Two spinless fermions on a ring with a lattice of two wells

Two spinless fermions (ħ = m = 1) move in the continuum on a ring of circumference 4, with −2 ≤ x ≤ 2, in the potential v(x) = −2 cos(πx). They have the softened dipolar repulsion w(r) = 0.5/(r² + 1)^(3/2) along the chord r = (4/π)|sin(πΔx/4)|. E is the lowest level without flux. What does a flux Φ of half a quantum do?

Bounds, including those on w and one-particle levels, are rounded outwards (lower ones down, upper ones up). Gaps come from the printed numbers.

The lowest one-particle levels are:
Φ | orbital | free wavenumber | energy to first order in v | certified at least
0 | 1 | 0 | 0 + 0 | −0.380
0 | 2, 3 | ±(1/2)π | 1.234 + 0 ± 1.000 | 0.142, 2.121
0 | 4, 5 | ±π | 4.935 + 0 ± 0 | 4.867, 5.246
½ | 1, 2 | ±(1/4)π | 0.308 + 0 ± 0 | −0.167, −0.167
½ | 3, 4 | ±(3/4)π | 2.776 + 0 ± 0 | 3.032, 3.032
Dropping w gives E ≥ −0.380 + 0.142 = −0.238, and w ≥ w(4/π) ≥ 0.117 raises that to −0.121.

A preliminary trial state gives E ≤ −0.09. Bazley's inequality w ≥ P[P(w + c)⁻¹P]⁻¹P − c holds for any projection P and shift c > 0. If P keeps the orbital products with energy under the cutoff −0.09 + c, all others stay at or above −0.09, and a finite matrix gives the bound. For the orbitals (1,2) alone, ⟨w⟩ ≈ 0.264 − 0.119 ≈ 0.145 would become 1/0.6084 − 1.5 ≈ 0.144 at c = 1.5. The cutoff 1.41 keeps one state and gives −0.094. The final trial state's main configurations in the first eight orbitals have these uncertified weights.
orbitals | energy | in that matrix's lowest state | in the final trial state
(1,2) | −0.380 + 0.142 = −0.238 | 1.0000 | 1.0000
all others | – | under 0.0005 | under 0.0005

Rayleigh–Ritz gives upper bounds, and gaps are relative to w's effect, 0.145.
c | cutoff | states | lower | upper | gap | time
1.5 | 1.41 | 1 | −0.0939 | −0.0928 | 0.76% | 70 ms
3 | 2.91 | 3 | −0.09340 | −0.09280 | 0.41% | 80 ms
10 | 9.91 | 9 | −0.0931041 | −0.0930960 | 0.0056% | 80 ms
At the fixed cutoff 2.91, c = 0.15 gives −0.09749, c = 1.5 gives −0.09390, c = 3 gives −0.09340 and c = 3.3 gives only the omitted states' 2.91 − 3.3 = −0.39. Altogether −0.0931041 ≤ E ≤ −0.0930960.

The same method encloses the other state.
state | bound without w | main orbitals and weight | lower | upper | minus E
lowest level at Φ = ½ | −0.334 | degenerate | −0.1857691 | −0.1857611 | [−0.0926731, −0.0926570]
The flux lowers the ground state by between 0.0926570 and 0.0926731.

Other repulsions give:
w | ground state at Φ = 0 | at Φ = ½ | shift
0.05/(r² + 1)^(3/2) | [−0.22320, −0.22319] | [−0.31869, −0.31868] | [−0.09550, −0.09548]
0.125/(r² + 1)^(3/2) | [−0.20148, −0.20147] | [−0.29649, −0.29648] | [−0.09502, −0.09500]
0.25/(r² + 1)^(3/2) | [−0.16532, −0.16531] | [−0.25953, −0.25952] | [−0.09422, −0.09420]
0.75/(r² + 1)^(3/2) | [−0.02103, −0.02102] | [−0.11223, −0.11222] | [−0.09121, −0.09119]